From DQG towards DQG+T1+T2, one inequality at a time: dichlorine monoxide (Cl₂O), (4e, 4o)

The model geometry is C2v, with these bond lengths in Å: each Cl–O 1.71. Angle: Cl1–O–Cl2 112°. H is the Coulomb Hamiltonian of 4 electrons in the 4 natural orbitals of a ¹A₁ CASSCF/cc-pVDZ solution, with 19 inner orbitals (8 a₁, 2 a₂, 3 b₁, 6 b₂) kept full. This finite model is defined by its integrals in double precision, and its lower bounds say nothing about the continuum.

Orbitals (C2v labels; main atomic weights):
1 (b₂): σ(Cl–O); O 2p 52%, Cl 3p 47%
2 (a₁): σ(Cl–O); O 2p 61%, Cl 3p 37%
3 (a₁): σ*(Cl–O); Cl 3p 54%, O 2p 29%
4 (b₂): σ*(Cl–O); Cl 3p 50%, O 2p 42%

The determinant Φ with occupations |2200⟩ lies at −993.7106 hartree. E is H's lowest singlet eigenvalue, in millihartree (mEh) from there, and −E will be called the correlation energy. Starting from the DQG lower bound, how much does each short violated inequality of type T1 or T2 buy?

Energy bounds are rounded outwards (lower ones down, upper ones up). The gaps and percentages that follow come from the printed numbers.

⟨H⟩ is linear in the one- and two-electron density matrices (the moments), so its minimum under conditions that every state obeys is a lower bound, here certified in interval arithmetic. The minimizing moments are called the optimum. With annihilators a, occupations n = a†a and their total N, ⟨B†B⟩ ≥ 0 for any linear combination B of monomials aa (D), a†a† (Q) or a†a (G). For aaa (T1) or a†aa (T2), the three-electron terms cancel in ⟨B†B + BB†⟩ ≥ 0. The moments are spin-invariant, and obey the sum rules ⟨X(N − 4)⟩ = ⟨XS_z⟩ = 0 for X = 1 or a†a.

Full CI (12 ¹A₁ functions) gives a state Ψ with the leading weights |2200⟩ 0.942, |1111⟩ 0.025, |2020⟩ 0.016, |0202⟩ 0.012, |0220⟩ 0.0028, |2002⟩ 0.0014 and occupations 1.943, 1.938, 0.065, 0.054. Ψ proves E ≤ −80.008 and is numerically exact, so a lower bound's gap to that is its own slack. DQG gives E ≥ −82.92, a gap of 3.6% of the correlation energy, and DQG+T1+T2 gives E ≥ −80.273 (0.33%, in 0.07 s). Each step below finds a few monomials that expose a violation in the last optimum, imposes the condition on all their combinations (a small block of its matrix), and minimizes again. Progress is given as a share of the way from DQG to DQG+T1+T2. Moments are uncertified, and those of the DQG optimum include the occupations 1.941, 1.932, 0.068, 0.059.

Step 1. The optimum violates T1 on orbitals 1, 2 [σ(Cl–O)] and 3 [σ*(Cl–O)]. Take B₁ = a₃↑a₁↓a₁↑ and B₂ = a₃↑a₂↓a₂↑ (braces are anticommutators).
rounded mean of | Ψ | DQG
{B₁†, B₁} = n₁↑n₁↓n₃↑ + (1−n₁↑)(1−n₁↓)(1−n₃↑) = 1 − n₁↑ − n₁↓ − n₃↑ + n₁↑n₁↓ + n₁↑n₃↑ + n₁↓n₃↑ | 0.0281 | 0.0317
{B₂†, B₂} = n₂↑n₂↓n₃↑ + (1−n₂↑)(1−n₂↓)(1−n₃↑) | 0.0042 | −0.0004
{B₁†, B₂} = [n₃↑ + (1−n₃↑)]a†₁↑a†₁↓a₂↓a₂↑ = a†₁↑a†₁↓a₂↓a₂↑ | 0.0108 | 0.0114
The last column's −0.0004 for B₂ is already impossible, and the cross term makes it worse. For B = B₁ − 2B₂, ⟨B†B + BB†⟩ = 0.0317 − 4×0.0004 − 4×0.0114 = −0.0155, against 0.0017 in Ψ. Then E ≥ −82.70, up by 0.22, and 8.3% of the way.

Step 2. The optimum violates T1 on orbitals 1, 2 [σ(Cl–O)] and 3, 4 [σ*(Cl–O)]. Take B₁ = a₃↓a₃↑a₁↑ and B₂ = a₄↑a₃↑a₂↓.
rounded mean of | Ψ | after step 1
{B₁†, B₁} = n₁↑n₃↑n₃↓ + (1−n₁↑)(1−n₃↑)(1−n₃↓) = 1 − n₁↑ − n₃↑ − n₃↓ + n₁↑n₃↑ + n₁↑n₃↓ + n₃↑n₃↓ | 0.0280 | 0.0314
{B₂†, B₂} = n₂↓n₃↑n₄↑ + (1−n₂↓)(1−n₃↑)(1−n₄↑) | 0.0022 | −0.0003
{B₁†, B₂} = [n₃↑ + (1−n₃↑)]a†₁↑a†₃↓a₄↑a₂↓ = a†₁↑a†₃↓a₄↑a₂↓ | 0.0077 | 0.0100
The last column's −0.0003 for B₂ is already impossible, and the cross term makes it worse. For B = B₁ − 2B₂, ⟨B†B + BB†⟩ = 0.0314 − 4×0.0003 − 4×0.0100 = −0.0098, against 0.0060 in Ψ. Then E ≥ −81.92, up by 0.78, and 38% of the way.

Step 3. The optimum violates T1 on orbitals 1, 2 [σ(Cl–O)] and 3, 4 [σ*(Cl–O)]. Take B₁ = a₄↑a₂↓a₂↑ and B₂ = a₃↑a₂↑a₁↓.
rounded mean of | Ψ | after step 2
{B₁†, B₁} = n₂↑n₂↓n₄↑ + (1−n₂↑)(1−n₂↓)(1−n₄↑) = 1 − n₂↑ − n₂↓ − n₄↑ + n₂↑n₂↓ + n₂↑n₄↑ + n₂↓n₄↑ | 0.0280 | 0.0284
{B₂†, B₂} = n₁↓n₂↑n₃↑ + (1−n₁↓)(1−n₂↑)(1−n₃↑) | 0.0065 | 0.0045
{B₁†, B₂} = −[n₂↑ + (1−n₂↑)]a†₂↓a†₄↑a₃↑a₁↓ = −a†₂↓a†₄↑a₃↑a₁↓ | −0.0135 | −0.0142
For B = B₁ + 2B₂, the last column gives ⟨B†B + BB†⟩ = 0.0284 + 4×0.0045 − 4×0.0142 = −0.0104, against 0.0000 in Ψ. Then E ≥ −81.40, up by 0.52, and 57% of the way.

Step 4. The optimum violates T1 on orbitals 2 [σ(Cl–O)] and 3, 4 [σ*(Cl–O)]. Take B₁ = a₄↓a₄↑a₂↑ and B₂ = a₃↓a₃↑a₂↑.
rounded mean of | Ψ | after step 3
{B₁†, B₁} = n₂↑n₄↑n₄↓ + (1−n₂↑)(1−n₄↑)(1−n₄↓) = 1 − n₂↑ − n₄↑ − n₄↓ + n₂↑n₄↑ + n₂↑n₄↓ + n₄↑n₄↓ | 0.0281 | 0.0300
{B₂†, B₂} = n₂↑n₃↑n₃↓ + (1−n₂↑)(1−n₃↑)(1−n₃↓) | 0.0042 | 0.0039
{B₁†, B₂} = [n₂↑ + (1−n₂↑)]a†₄↑a†₄↓a₃↓a₃↑ = a†₄↑a†₄↓a₃↓a₃↑ | 0.0105 | 0.0120
In the last column the cross term's size exceeds the Cauchy–Schwarz limit √(0.0300×0.0039) = 0.0108. For B = B₁ − 3B₂, ⟨B†B + BB†⟩ = 0.0300 + 9×0.0039 − 6×0.0120 = −0.0069, against 0.0029 in Ψ. Then E ≥ −81.39, up by 0.01, and 58% of the way.

Step 5. The optimum violates T1 on orbitals 1, 2 [σ(Cl–O)] and 3, 4 [σ*(Cl–O)]. Take B₁ = a₃↑a₁↓a₁↑ and B₂ = a₄↑a₂↑a₁↓.
rounded mean of | Ψ | after step 4
{B₁†, B₁} = n₁↑n₁↓n₃↑ + (1−n₁↑)(1−n₁↓)(1−n₃↑) = 1 − n₁↑ − n₁↓ − n₃↑ + n₁↑n₁↓ + n₁↑n₃↑ + n₁↓n₃↑ | 0.0281 | 0.0302
{B₂†, B₂} = n₁↓n₂↑n₄↑ + (1−n₁↓)(1−n₂↑)(1−n₄↑) | 0.0161 | 0.0153
{B₁†, B₂} = −[n₁↓ + (1−n₁↓)]a†₁↑a†₃↑a₄↑a₂↑ = −a†₁↑a†₃↑a₄↑a₂↑ | −0.0212 | −0.0224
In the last column the cross term's size exceeds the Cauchy–Schwarz limit √(0.0302×0.0153) = 0.0215. For B = 2B₁ + 3B₂, ⟨B†B + BB†⟩ = 4×0.0302 + 9×0.0153 − 12×0.0224 = −0.0103, against 0.0029 in Ψ. Then E ≥ −81.36, up by 0.03, and 59% of the way.

Step 6. The optimum violates T1 on orbitals 1, 2 [σ(Cl–O)] and 3, 4 [σ*(Cl–O)]. Take B₁ = a₃↑a₂↓a₂↑ and B₂ = a₄↓a₂↑a₁↑.
rounded mean of | Ψ | after step 5
{B₁†, B₁} = n₂↑n₂↓n₃↑ + (1−n₂↑)(1−n₂↓)(1−n₃↑) = 1 − n₂↑ − n₂↓ − n₃↑ + n₂↑n₂↓ + n₂↑n₃↑ + n₂↓n₃↑ | 0.00421 | 0.00454
{B₂†, B₂} = n₁↑n₂↑n₄↓ + (1−n₁↑)(1−n₂↑)(1−n₄↓) | 0.00213 | 0.00234
{B₁†, B₂} = −[n₂↑ + (1−n₂↑)]a†₂↓a†₃↑a₄↓a₁↑ = −a†₂↓a†₃↑a₄↓a₁↑ | 0.00295 | 0.00383
In the last column the cross term's size exceeds the Cauchy–Schwarz limit √(0.00454×0.00234) = 0.00326. For B = B₁ − B₂, ⟨B†B + BB†⟩ = 0.00454 + 0.00234 − 2×0.00383 = −0.00078, against 0.00044 in Ψ. Then E ≥ −81.30, up by 0.06, and 61% of the way.

Step 7. The optimum violates T1 on orbitals 1, 2 [σ(Cl–O)] and 3, 4 [σ*(Cl–O)]. Take B₁ = a₃↓a₃↑a₁↑, B₂ = a₄↑a₃↓a₂↑, B₃ = a₃↑a₂↑a₁↓ and B₄ = a₃↓a₂↑a₁↑.
rounded mean of | Ψ | after step 6
{B₁†, B₁} = n₁↑n₃↑n₃↓ + (1−n₁↑)(1−n₃↑)(1−n₃↓) = 1 − n₁↑ − n₃↑ − n₃↓ + n₁↑n₃↑ + n₁↑n₃↓ + n₃↑n₃↓ | 0.0280 | 0.0302
{B₂†, B₂} = n₂↑n₃↓n₄↑ + (1−n₂↑)(1−n₃↓)(1−n₄↑) | 0.0162 | 0.0165
{B₃†, B₃} = n₁↓n₂↑n₃↑ + (1−n₁↓)(1−n₂↑)(1−n₃↑) | 0.0065 | 0.0061
{B₄†, B₄} = n₁↑n₂↑n₃↓ + (1−n₁↑)(1−n₂↑)(1−n₃↓) | 0.0022 | 0.0026
{B₁†, B₂} = −[n₃↓ + (1−n₃↓)]a†₁↑a†₃↑a₄↑a₂↑ = −a†₁↑a†₃↑a₄↑a₂↑ | −0.0212 | −0.0223
{B₁†, B₃} = −[n₃↑ + (1−n₃↑)]a†₁↑a†₃↓a₂↑a₁↓ = −a†₁↑a†₃↓a₂↑a₁↓ | −0.0001 | 0.0004
{B₁†, B₄} = [n₁↑n₃↓ − (1−n₁↑)(1−n₃↓)]a†₃↑a₂↑ = −(1 − n₁↑ − n₃↓)a†₃↑a₂↑ | −0.0005 | −0.0008
{B₂†, B₃} = −[n₂↑ + (1−n₂↑)]a†₃↓a†₄↑a₃↑a₁↓ = −a†₃↓a†₄↑a₃↑a₁↓ | −0.0003 | −0.0013
{B₂†, B₄} = [n₂↑n₃↓ − (1−n₂↑)(1−n₃↓)]a†₄↑a₁↑ = −(1 − n₂↑ − n₃↓)a†₄↑a₁↑ | 0.0003 | 0.0013
{B₃†, B₄} = [n₂↑ + (1−n₂↑)]a†₁↓a†₃↑a₃↓a₁↑ = a†₁↓a†₃↑a₃↓a₁↑ | 0.0037 | 0.0039
For B = 2B₁ + 3B₂ + 2B₃ − 3B₄, the last column gives ⟨B†B + BB†⟩ = 4×0.0302 + 9×0.0165 + 4×0.0061 + 9×0.0026 − 12×0.0223 + 8×0.0004 + 12×0.0008 − 12×0.0013 − 18×0.0013 − 12×0.0039 = −0.0235, against 0.0010 in Ψ. Then E ≥ −81.22, up by 0.08, and 64% of the way.

Step 8. The optimum violates T1 on orbitals 1, 2 [σ(Cl–O)] and 4 [σ*(Cl–O)]. Take B₁ = a₄↑a₂↓a₁↑ and B₂ = a₄↓a₂↑a₁↑.
rounded mean of | Ψ | after step 7
{B₁†, B₁} = n₁↑n₂↓n₄↑ + (1−n₁↑)(1−n₂↓)(1−n₄↑) = 1 − n₁↑ − n₂↓ − n₄↑ + n₁↑n₂↓ + n₁↑n₄↑ + n₂↓n₄↑ | 0.00655 | 0.00606
{B₂†, B₂} = n₁↑n₂↑n₄↓ + (1−n₁↑)(1−n₂↑)(1−n₄↓) | 0.00213 | 0.00243
{B₁†, B₂} = [n₁↑ + (1−n₁↑)]a†₂↓a†₄↑a₄↓a₂↑ = a†₂↓a†₄↑a₄↓a₂↑ | 0.00374 | 0.00401
For B = 2B₁ − 3B₂, the last column gives ⟨B†B + BB†⟩ = 4×0.00606 + 9×0.00243 − 12×0.00401 = −0.00201, against 0.00049 in Ψ. Then E ≥ −81.19, up by 0.03, and 65% of the way.

Some later steps, taken in the same way:
step | type | the block's lowest eigenvalue | E ≥ | of the way | gap over −E
10 | T1 | −0.00032 | −81.13 | 68% | 1.4%
15 | T1 | −0.00014 | −80.96 | 74% | 1.2%
20 | T1 | −0.00018 | −80.88 | 77% | 1.1%
30 | T1 | −0.000020 | −80.85 | 78% | 1.1%
38 | T1 | −0.000003 | −80.84 | 79% | 1.0%

At step 10, withdrawing the block of step 1, 2, 3, 4, 5, 6, 7 or 8 would cost under 0.01, under 0.01, under 0.01, under 0.01, under 0.01, 0.04, 0.15 or under 0.01 mEh. After step 38 the search finds nothing more to add. After step 38, the whole matrices still have an eigenvalue of −0.00014 in T1 and −0.00097 in T2.